Is there a gap in a four-state chain with the moves 03 ↔ 22, 10 ↔ 20, 11 ↔ 12 and 21 ↔ 30?

Each site of an infinite chain has the states |0⟩, |1⟩, |2⟩, |3⟩, and H = Σhᵢ, where hᵢ acts on 2 consecutive sites as P₁ + P₂ + P₃ + P₄ + 2P₅, with orthogonal projectors on
P₁: |03⟩ − 3|22⟩
P₂: |10⟩ − 2|20⟩
P₃: |11⟩ − 3|12⟩
P₄: |21⟩ − |30⟩
P₅: the span of |02⟩, |32⟩
Bound Δ, the infimum of the positive spectrum over all finite defects and domain walls between zero-energy states.

All bounds are rounded outwards (lower ones down, upper ones up). The percentage width comes from the printed bounds, as does the percentage after “at least”, which is rounded down.

The moves conserve the count N(1) + N(2) + 2N(3). Up to period 3, the repeating patterns on which no term acts are 0, 3, 13 and 133.

Upper bounds. H maps a finite defect in such patterns only to other shapes and positions of it, and any positive level among these is at least Δ. A search of hundreds of defects for low levels gave these examples:
- …000 333… and …000 22 333… form a closed class, which stays in place. On it 10H = [[1,−3], [−3,29]]. Here the lowest level is (15 − √205)/10 ≤ 0.06822.
- …000 11 000… and …000 12 000… form a closed class, which stays in place. On it 10H = [[3,−7], [−7,17]]. Here the lowest level is (10 − 7√2)/10 ≤ 0.01006.
- …000 10 333… belongs to a closed class of 10 shapes, which stays in place. Here the lowest level is at most 0.00794575.

On 3 sites, h₁+h₂ splits the strings on which it acts into connected classes. Those with the lowest nonzero levels are:
003 022: [[1,−3], [−3,29]]/10, characteristic polynomial 5x² − 15x + 1, eigenvalues (15 − √205)/10, (15 + √205)/10
010 020 (and 1 more with this spectrum): [[1,−2], [−2,14]]/5, characteristic polynomial 5x² − 15x + 2, eigenvalues (15 − √185)/10, (15 + √185)/10
021 030 210 220 300: [[25,−5,0,0,0], [−5,6,0,−3,0], [0,0,7,−4,−5], [0,−3,−4,17,0], [0,0,−5,0,5]]/10, characteristic polynomial 200x⁵ − 1200x⁴ + 2426x³ − 1904x² + 495x − 18, eigenvalues 0.0431, 0.413, 1.01, 1.91, …
031 221 230: [[1,−3,0], [−3,14,−5], [0,−5,5]]/10, characteristic polynomial x(20x² − 40x + 11), eigenvalues 0, (10 − 3√5)/10, (10 + 3√5)/10
the 9 strings connected to 032: eigenvalues 0.000718, 0.0497, 0.323, 0.949, …
110 120: [[3,−7], [−7,17]]/10, characteristic polynomial 50x² − 100x + 1, eigenvalues (10 − 7√2)/10, (10 + 7√2)/10
211 212 301 302: [[6,−3,−5,0], [−3,14,0,−5], [−5,0,5,0], [0,−5,0,25]]/10, characteristic polynomial 20x⁴ − 100x³ + 150x² − 70x + 1, eigenvalues 0.0147, 0.919, 1.37, 2.70
213 303 322: [[5,−5,0], [−5,6,−3], [0,−3,29]]/10, characteristic polynomial 20x³ − 80x² + 63x − 2, eigenvalues 0.0331, 1.03, 2.94

Lower bounds. Let εₘ be the least nonzero level of m consecutive terms with open ends. Terms more than 1 apart commute, so their products are ≥ 0, and ‖h‖ ≤ 2. Squaring the block and adding its translates, as Knabe did, then gives Δ ≥ (mεₘ − 2)/(m − 1), which no length below makes positive. More flexibly, a semidefinite program makes Σᵢⱼhᵢhⱼ/(m − |i − j|) − γΣhᵢ/m + Y⊗1 − 1⊗Y ≥ 0 on the block, where Y acts on the excited states of m − 1 terms, within each class of strings that they connect. Over all translates Y cancels and only distant products are missing, so H² ≥ γH and Δ ≥ γ.
m | largest matrix | εₘ ≥ | in the class of | unknowns in Y | γ | seconds
2 | 9 | 0.000717 | 032 | 6 | fails (≈ −1.0) | 0.03
3 | 42 | 0.00296 | 0032 | 109 | fails (≈ −0.077) | 0.1
4 | 136 | 0.00296 | 00032 | 1470 | 0.00794497 | 3

What mattered at m = 4. Each version of that inequality is limited by a worst block state (uncertified), whose products at distance 0, 1, … add up to about the best γ, in units of its energy. With Y = 0 it has 3, 39, 58, ≈0% of its energy on successive terms, whereas Y forces equal shares.
version | % of its energy in the leading parts of h | products by distance | γ
Y = 0 | P₁: 61, P₅: 32, P₄: 7 | 1.318, −1.742, ≈0, ≈0 | none
no products beyond distance 1 | P₄: 35, P₃: 27, P₁: 18, P₅: 13, the rest: 7 | 1.131, −1.416 | none
full | P₁: 50, P₅: 20, P₃: 16, P₂: 8, the rest: 6 | 1.1955, −1.1909, 0.0033, ≈0 | 0.00794497

So 0.00794497 ≤ Δ ≤ 0.00794575, a width of 0.0098% of the upper bound. The level ε₄ ≤ 0.00297, with ≈0, 7, 54, 39% of its energy on successive terms (averaged over its degenerate states), lies at least 62% below Δ: the ends put it inside the bulk gap.